One biased qubit and one mode with transverse coupling

With Pauli matrices X, Y, Z and an untruncated oscillator a, in units of a's quantum,
H = 0.25X + 1.5Z + a†a + 0.8X(a + a†).
Bound the ground energy E from below, by sums of squares and by constraints on the ground state's moments.

Bounds are rounded outwards (lower ones down, upper ones up). Gaps and percentages come from the printed numbers, unless stated otherwise.

H is real. A Ritz state with up to 8 quanta gives E ≤ −1.72347722, which is S ≈ 0.203 below the uncoupled level at −1.5207. Dropping the square A†A with A = 0.8X + a leaves −0.64 + 0.25X + 1.5Z, so E ≥ −2.1607, a gap of 2.2 S.

Any other squares A†A may be dropped too, if what remains acts on the qubit alone. Letting A combine a, a† and qubit operators of the same symmetry gives −1.7422, closing 96% of that gap. Further terms in A, the best pair first, with the runners-up in brackets:
Za and Za†: −1.7278, 99% closed (in their place, the pair with Xa would reach about −1.7367 and that with iYa −1.7422).
Xa and Xa†: −1.7250, 99.7% closed (in their place, the pair with iYa would reach about −1.7250).

Pruned and rounded, such a certificate is H = R + Σ Qᵢⱼvᵢ†vⱼ, with Q positive semidefinite and given by its lower triangle:
v = (X, iY, Z, a, a†),
Q = [0.93; −0.75, 0.67; −0.1, 0.12, 0.04; 0.54, −0.26, 0.06, 0.88; 0.26, −0.26, −0.06, 0, 0.12].
Expanding reproduces H's terms with oscillators, here up to adjoints:
Xa: 0.54 + 0.26 = 0.8
a†a: 0.88 + 0.12 = 1
iYa: 0.26 − 0.26 = 0
Za: 0.06 − 0.06 = 0
What remains is R = −1.76 + 0.01X, whose lowest eigenvalue gives E ≥ −1.77. This short version closes 89% of the first gap.

Allowing every A that is linear in the oscillator is the same as minimizing ⟨H⟩ over moments of degree 2 with all ⟨A†A⟩ ≥ 0, and gives −1.7250. An eigenstate also has ⟨[H, O]⟩ = 0, which that optimum violates. Of the most violated cases, these four gain most, with shares from unrounded bounds:
[H, Xa] = −0.8 − Xa + 3iYa has the mean 0.0094. Imposed alone, it closes 2.3% of what is left.
[H, Xa²] = −1.6a − 2Xa² + 3iYa² has the mean −0.017. Imposed alone, it closes 1.7% of what is left.
[H, Za] = −0.8iY − 0.5iYa − Za − 1.6i(Ya² + Ya†a) has the mean 0.0075. Imposed alone, it closes 1.6% of what is left.
[H, iYa] = −0.8Z + 3Xa − iYa − 0.5Za − 1.6(Za² + Za†a) has the mean 0.012. Imposed alone, it closes 1.1% of what is left.
A ground state has ⟨O†[H, O]⟩ ≥ 0 as well, since O cannot lower its energy. One case limits the fourth moment:
O = a²: ⟨1.6Xa†²a + 2a†²a²⟩ ≤ 0.

In the table O runs over the products whose commutator fits the degree, and ⟨Oᵢ†[H, Oⱼ]⟩ is a positive matrix.
constraints | moments | lower bound | gap/S | time
degree 2: squares | 13 | −1.7250 | 0.0075 | 10 ms
and [H, O] | 13 | −1.72410 | 0.0031 | 10 ms
and O†[H, O] | 13 | −1.72410 | 0.0031 | 20 ms
degree 4: squares alone | 32 | −1.7250 | 0.0075 | 30 ms
and O†[H, O] for O = a² | 32 | −1.723507 | 1.5e-4 | 20 ms
and [H, O] | 32 | −1.723495 | 8.8e-5 | 30 ms
and O†[H, O] | 32 | −1.72347725 | 1.5e-7 | 40 ms
Squares of degree 4 alone gain nothing, as their quartic terms cannot cancel. The solver's residuals are bounded with the ground state's ‖aᵏψ‖ ≤ 0.8ᵏ, which follows from taking those powers for O. Maximizing ⟨H⟩ under the last row's constraints gives E ≤ −1.7234772 with no trial state.

With ⟨H⟩ held below the Ritz bound, the sixth row encloses these moments of the equal mixture of ground states:
moment | first row's optimum (uncertified) | proved
⟨X⟩ | −0.305 | [−0.3086, −0.3084]
⟨Z⟩ | −0.861 | [−0.8631, −0.8630]
⟨Xa⟩ | −0.310 | [−0.3040, −0.3039]
⟨a²⟩ | 0.248 | [0.2431, 0.2432]
⟨a†a⟩ | 0.139 | [0.1345, 0.1346]